Six spin-polarized electrons on Haldane's sphere at 2l = 18 with gate-screened repulsion in the n = 2 level

N = 6 spin-polarized electrons share the 19 orbitals of one Landau level on a sphere, a finite shell with l = 9. That is one flux quantum below the value 2l = (7/2) N − 2 of Jain's ν = 2/7 state. With n_m the number of pairs of angular momentum 2l − m (m odd), and Haldane's pseudopotentials V_m as coefficients,
H = 0.1474 n₁ + 0.1389 n₃ + 0.1026 n₅ + 0.0534 n₇ + 0.0357 n₉ + 0.0272 n₁₁ + 0.0227 n₁₃ + 0.0203 n₁₅ + 0.0191 n₁₇.
These are the rounded values for 1/r − 1/√(r² + 4) (in units of e²/εℓ) in the n = 2 Landau level, with r the chord in magnetic lengths ℓ and radius √7. There is no neutralizing background. Bound the ground-state energy E.

Bounds are rounded outwards (lower ones down, upper ones up), and the certificate's constant down. Gaps come from the printed numbers.

The 9 numbers n_m ≥ 0 sum to 15. Spread evenly over the pair states they give 1.3157, the mean energy of all 27,132 states. The occupations 1100000000001111000 of the L_z orbitals give E ≤ 1.0997. An unrestricted determinant (0.1 s) gives E ≤ 1.0770. The best vector in 920 occupation states (50 ms) gives E ≤ 1.0314. Gaps to the best upper bound are given as shares of the 0.2843 gained below that mean.

Minimizing ⟨H⟩ over mean n_m, under conditions that every state obeys, bounds E from below. The rank-k density multipole has the square G_k = 6 + 2 Σ R_k(m) n_m ≥ 0, where the 6j symbol in R_k(m) = 19(−1)^m{9 9 18−m; 9 9 k} makes it a polynomial in x = (18 − m)(19 − m)/180 − 1: R₁ = x, R₂ = (180 x² + x − 60)/119.
With G₁ alone, the minimum 0.8982 has n₁ = 30/29 and n₇ = 405/29, where R₁ ≈ 0.700, −0.267 and G₁ = 0. Dually, with rounded multipliers, every V_m ≥ 0.0793 + 0.0972 R₁, and Σ R_k n_m ≥ −3, so E ≥ 15·0.0793 − 3·0.0972 ≥ 0.8979.
With G₁ and G₂ alone, the minimum 0.9255 has n₁ = 205/87, n₇ ≈ 7.17 and n₉ = 115/21, where R₂ ≈ 0.243, −0.399, −0.130 and G₁ = G₂ = 0. Dually, again with rounded multipliers, every V_m ≥ 0.0819 + 0.0894 R₁ + 0.0118 R₂, so E ≥ 15·0.0819 − 3·0.1012 ≥ 0.9249.
With G₁, …, G₅ alone, the minimum 0.9538 has n₁ ≈ 2.67, n₇ ≈ 8.59 and n₁₁ ≈ 3.74, where R₅ ≈ −0.470, −0.351, 0.340 and G₁ = G₅ = 0.
With G₁, …, G₁₀ alone, the minimum 0.9540 has n₁ ≈ 2.72, n₇ ≈ 8.23, n₉ ≈ 0.456 and n₁₁ ≈ 3.60, where R₉ ≈ −0.063, −0.284, 0.297, −0.173 and G₁ = G₅ = G₉ = 0.
Each row gives the bound, and the multipole that its minimum violates most, both from unrounded n_m.
conditions | E ≥ | gap | worst multipole | time
G_k, k ≤ 1 | 0.8982 | 47% | G₅ = −4.8 | <1 ms
G_k, k ≤ 2 | 0.9255 | 37% | G₅ = −2.6 | <1 ms
G_k, k ≤ 3 | 0.9255 | 37% | G₅ = −2.6 | <1 ms
G_k, k ≤ 4 | 0.9255 | 37% | G₅ = −2.6 | <1 ms
G_k, k ≤ 5 | 0.9538 | 27% | G₉ = −0.52 | <1 ms
G_k, k ≤ 6 | 0.9538 | 27% | G₉ = −0.52 | 1 ms
G_k, k ≤ 8 | 0.9538 | 27% | G₉ = −0.52 | 2 ms
G_k, k ≤ 10 | 0.9540 | 27% | all ≥ 0 | 2 ms
Onsager's choice, subtracting the potential's own multipole expansion, gives 0.1818 (gap 299%).

A rounded certificate for the full linear program subtracts
0.05 G₁ + 0.0115 G₅ + 0.0004 G₉
from H, leaving the constant −0.371400 and pair energies ≥ 0.088268. So E ≥ 15·0.088268 − 0.371400 ≥ 0.9526. The best trial state's excess of 0.0788 over that sits, by unrounded values, in G₅ (41%), n₅ (25%), n₁₃ (13%), n₃ (8%) and n₁₅ (7%), with the other 6% in smaller terms. The unrounded certificate, which isn't printed, proves the stronger 0.9540.

For cubic O, O†O + OO† has no three-body part, so it constrains the n_m too. Its positivity for O = a†a†a† (T1: 23 blocks up to 3×3, 40 ms) leaves the bound as it is. Adding O = a†a†a (T2: 27 blocks up to 9×9, 0.1 s) gives 1.0000 (gap 11%). In all, 1.0000 ≤ E ≤ 1.0314, with the lower bound from the run with T2, whose own certificate isn't printed.

The mean n_m at each optimum, and the structure factor from all the unrounded n_m (uncertified):
m | x | spread evenly | linear program | + T1, T2 | best trial
1 | 0.70 | 3.07 | 2.72 | 2.55 | 2.53
3 | 0.33 | 2.72 | 0 | 0.34 | 0.62
5 | 0.01 | 2.37 | 0 | 1.23 | 1.75
7 | −0.27 | 2.02 | 8.23 | 5.23 | 3.62
9 | −0.50 | 1.67 | 0.46 | 2.50 | 3.39
11 | −0.69 | 1.32 | 3.60 | 2.54 | 1.81
13 | −0.83 | 0.96 | 0 | 0.62 | 1.09
15 | −0.93 | 0.61 | 0 | 0.00 | 0.17
17 | −0.99 | 0.26 | 0 | 0.00 | 0.01
G_k/6 for k = 1, …, 12, linear program: 0, 0.36, 2.14, 0.48, 0, 0.64, 1.31, 1.05, 0, 1.05, 2.12, 0.81.
+ T1, T2: 0.00, 0.45, 1.92, 0.44, 0.31, 0.73, 0.99, 0.92, 0.59, 1.02, 1.32, 0.87.
Best trial: 0.004, 0.58, 1.70, 0.45, 0.47, 0.76, 0.87, 0.80, 0.89, 0.99, 0.90, 0.91.

Adding ⟨H⟩ ≤ 1.0315 (just above the upper bound) and extremizing each quantity proves that every ground state has 1.32 ≤ ⟨n₁⟩ ≤ 3.80, ⟨n₃⟩ ≤ 2.42, 7.24 ≤ ⟨G₃⟩ ≤ 12.02 and G₁ ≤ 0.749. As L(L + 1) = 90 G₁, its angular momentum is L ≤ 7, out of a possible 39.